Do the charges −1, −1.1 and 1.05 bind at masses 1, 1/2 and 1?

In the 3D continuum (ħ = 1), three particles with masses 1, 1/2 and 1 and charges −1, −1.1 and 1.05 have
H = p₁²/2 + p₂² + p₃²/2 + 1.1/r₁₂ − 1.05/r₁₃ − 1.155/r₂₃.
E is the bottom of the spectrum at zero total momentum, with no exchange symmetry imposed.

Final and intermediate bounds are rounded outwards (lower ones down, upper ones up), with their coefficients rounded in the safe direction. Percentages come from the printed numbers.

1. The threshold. The atom 13 has reduced mass 1/2 and energy −0.275625 and the atom 23 has reduced mass 1/3 and energy −0.2223375, so binding means E < −0.275625. Far away, particle 2 feels −0.055/r, which guarantees some binding but not how much.

2. One exponential. Any state's mean energy bounds E from above. Put r₁₂ = x + y, r₁₃ = x + z, r₂₃ = y + z, with volume r₁₂r₁₃r₂₃ dx dy dz. For the weight exp(−αx − βy − γz), let Π = αβγ. In units of 1/Π³, the overlap (the integral of 1) is 2(α + β + γ)(αβ + αγ + βγ) − 4Π, and the integral of 1/r₁₂ is 2α²β² + (α + β + γ)Π. By parts, ψ = e^(−F) has ⟨p²⟩ = ⟨∇²F⟩/2. Between two exponentials with exponents a, b and a′, b′ at a particle, its p² gives (a + b)(a′ + b′) − (ab′ + a′b)(1 − cos θ), with θ the angle there, and the integral of 1 − cos θ₁ is 4α²(β + γ). Take ψ = exp(−6r₁₃ − r₂₃/2).
ψ² has (α, β, γ) = (12, 1, 13), Π = 156 and overlap 2·26·181 − 4·156 = 8788. 1/r₁₂ gives 2·12² + 4056 = 4344, 1/r₁₃ gives 2·156² + 4056 = 52728 and 1/r₂₃ gives 2·13² + 4056 = 4394.
Then p₁² gives 6·52728 = 316368, p₂² gives (1/2)·4394 = 2197 and p₃² gives 6·52728 + (1/2)·4394 = 318565. The kinetic energy is (1/2)·316368 + 2197 + (1/2)·318565 = 639327/2 and the net attraction is −1.1·4344 + 1.05·52728 + 1.155·4394 = 55661.07.
Multiplying the exponents by λ gives ⟨H⟩ ≤ 36.375λ² − 6.33375λ. At λ ≈ 0.08706, E ≤ −6.33375²/(4·36.375) ≤ −0.27571. That is 0.031% below −0.275625.

3. Two exponentials. Take ψ = φ + χ/2, with φ = exp(−9r₁₃ − r₂₃) and χ = exp(r₁₂ − 4r₁₃ − 8r₂₃).
φ² has (α, β, γ) = (18, 2, 20), Π = 720 and overlap 2·40·436 − 4·720 = 32000. 1/r₁₂ gives 2·36² + 28800 = 31392, 1/r₁₃ gives 2·360² + 28800 = 288000 and 1/r₂₃ gives 2·40² + 28800 = 32000.
Then p₁² gives 9·288000 = 2592000, p₂² gives 32000 and p₃² gives 9·288000 + 32000 = 2624000. The kinetic energy is (1/2)·2592000 + 32000 + (1/2)·2624000 = 2640000 and the net attraction is −1.1·31392 + 1.05·288000 + 1.155·32000 = 304828.8.
φχ has (α, β, γ) = (12, 8, 22), Π = 2112 and overlap 2·42·536 − 4·2112 = 36576. 1/r₁₂ gives 2·96² + 88704 = 107136, 1/r₁₃ gives 2·264² + 88704 = 228096 and 1/r₂₃ gives 2·176² + 88704 = 150656. The three 1 − cos θ give 17280, 8704 and 38720.
Then p₁² gives 27·36576 + 9·17280 = 1143072, p₂² gives 7·36576 + 8704 = 264736 and p₃² gives 120·36576 − 76·38720 = 1446400. The kinetic energy is (1/2)·1143072 + 264736 + (1/2)·1446400 = 1559472 and the net attraction is −1.1·107136 + 1.05·228096 + 1.155·150656 = 295658.88.
χ² has (α, β, γ) = (6, 14, 24), Π = 2016 and overlap 2·44·564 − 4·2016 = 41568. 1/r₁₂ gives 2·84² + 88704 = 102816, 1/r₁₃ gives 2·144² + 88704 = 130176 and 1/r₂₃ gives 2·336² + 88704 = 314496.
Then p₁² gives −102816 + 4·130176 = 417888, p₂² gives −102816 + 8·314496 = 2413152 and p₃² gives 4·130176 + 8·314496 = 3036672. The kinetic energy is (1/2)·417888 + 2413152 + (1/2)·3036672 = 4140432 and the net attraction is −1.1·102816 + 1.05·130176 + 1.155·314496 = 386830.08.
Relative to φ², the other two have the weights (15/44)³ ≈ 0.03962012 and (1/4)·(5/14)³ ≈ 0.01138848. The sums are about 33922.54 for the norm, 2748940 for the kinetic energy and 320948.2 for the attraction.
Multiplying the exponents by λ gives ⟨H⟩ ≤ 81.0358λ² − 9.46120λ. At λ ≈ 0.05838, E ≤ −9.46120²/(4·81.0358) ≤ −0.27615.

Result: E ≤ −0.27615. The system is bound by at least 0.27615 − 0.275625 ≥ 0.00052, or about 0.19% of the atom's binding energy. A large basis gives −0.27750 (uncertified), so the proof finds about 28% of the binding.
Step 3's state has ⟨1/r₁₂⟩ ≤ 0.0634, ⟨1/r₁₃⟩ ≈ 0.514 and ⟨1/r₂₃⟩ ≈ 0.0715. So it stays below −0.275625 while the coefficient of 1/r₁₂ is under 1.1 + 0.00052/0.0634 ≥ 1.1082.

Second case. Three particles with masses 1, 1/2 and 1 and charges −1, −1.2 and 1.05 have
H = p₁²/2 + p₂² + p₃²/2 + 1.2/r₁₂ − 1.05/r₁₃ − 1.26/r₂₃.

1. The threshold. The atom 13 has reduced mass 1/2 and energy −0.275625 and the atom 23 has reduced mass 1/3 and energy −0.2646, so binding means E < −0.275625. Far away, particle 2 feels −0.06/r, which guarantees some binding but not how much.

2. One exponential. Take ψ = exp(−6r₁₃ − r₂₃/2).
ψ² has (α, β, γ) = (12, 1, 13), Π = 156 and overlap 2·26·181 − 4·156 = 8788. 1/r₁₂ gives 2·12² + 4056 = 4344, 1/r₁₃ gives 2·156² + 4056 = 52728 and 1/r₂₃ gives 2·13² + 4056 = 4394.
Then p₁² gives 6·52728 = 316368, p₂² gives (1/2)·4394 = 2197 and p₃² gives 6·52728 + (1/2)·4394 = 318565. The kinetic energy is (1/2)·316368 + 2197 + (1/2)·318565 = 639327/2 and the net attraction is −1.2·4344 + 1.05·52728 + 1.26·4394 = 55688.04.
Multiplying the exponents by λ gives ⟨H⟩ ≤ 36.375λ² − 6.33682λ. At λ ≈ 0.08710, E ≤ −6.33682²/(4·36.375) ≤ −0.27598. That is 0.13% below −0.275625.

3. Two exponentials. Take ψ = φ + 0.9χ, with φ = exp(r₁₂ − 4r₁₃ − 6r₂₃) and χ = exp(−7r₁₃ − r₂₃).
φ² has (α, β, γ) = (6, 10, 20), Π = 1200 and overlap 2·36·380 − 4·1200 = 22560. 1/r₁₂ gives 2·60² + 43200 = 50400, 1/r₁₃ gives 2·120² + 43200 = 72000 and 1/r₂₃ gives 2·200² + 43200 = 123200.
Then p₁² gives −50400 + 4·72000 = 237600, p₂² gives −50400 + 6·123200 = 688800 and p₃² gives 4·72000 + 6·123200 = 1027200. The kinetic energy is (1/2)·237600 + 688800 + (1/2)·1027200 = 1321200 and the net attraction is −1.2·50400 + 1.05·72000 + 1.26·123200 = 170352.
φχ has (α, β, γ) = (10, 6, 18), Π = 1080 and overlap 2·34·348 − 4·1080 = 19344. 1/r₁₂ gives 2·60² + 36720 = 43920, 1/r₁₃ gives 2·180² + 36720 = 101520 and 1/r₂₃ gives 2·108² + 36720 = 60048. The three 1 − cos θ give 9600, 4032 and 20736.
Then p₁² gives 21·19344 + 7·9600 = 473424, p₂² gives 5·19344 + 4032 = 100752 and p₃² gives 80·19344 − 46·20736 = 593664. The kinetic energy is (1/2)·473424 + 100752 + (1/2)·593664 = 634296 and the net attraction is −1.2·43920 + 1.05·101520 + 1.26·60048 = 129552.48.
χ² has (α, β, γ) = (14, 2, 16), Π = 448 and overlap 2·32·284 − 4·448 = 16384. 1/r₁₂ gives 2·28² + 14336 = 15904, 1/r₁₃ gives 2·224² + 14336 = 114688 and 1/r₂₃ gives 2·32² + 14336 = 16384.
Then p₁² gives 7·114688 = 802816, p₂² gives 16384 and p₃² gives 7·114688 + 16384 = 819200. The kinetic energy is (1/2)·802816 + 16384 + (1/2)·819200 = 827392 and the net attraction is −1.2·15904 + 1.05·114688 + 1.26·16384 = 121981.44.
Relative to φ², the other two have the weights 1.8·(10/9)³ = 200/81 and 0.81·(75/28)³ ≈ 15.566634. The sums are about 325366.7 for the norm, 15767070 for the kinetic energy and 2389075 for the attraction.
Multiplying the exponents by λ gives ⟨H⟩ ≤ 48.4594λ² − 7.34271λ. At λ ≈ 0.07576, E ≤ −7.34271²/(4·48.4594) ≤ −0.27814.

Result: E ≤ −0.27814. The system is bound by at least 0.27814 − 0.275625 ≥ 0.00251, or about 0.91% of the atom's binding energy. A large basis gives −0.28094 (uncertified), so the proof finds about 47% of the binding.
Step 3's state has ⟨1/r₁₂⟩ ≤ 0.0947, ⟨1/r₁₃⟩ ≈ 0.491 and ⟨1/r₂₃⟩ ≈ 0.123. So it stays below −0.275625 while the coefficient of 1/r₁₂ is under 1.2 + 0.00251/0.0947 ≥ 1.226.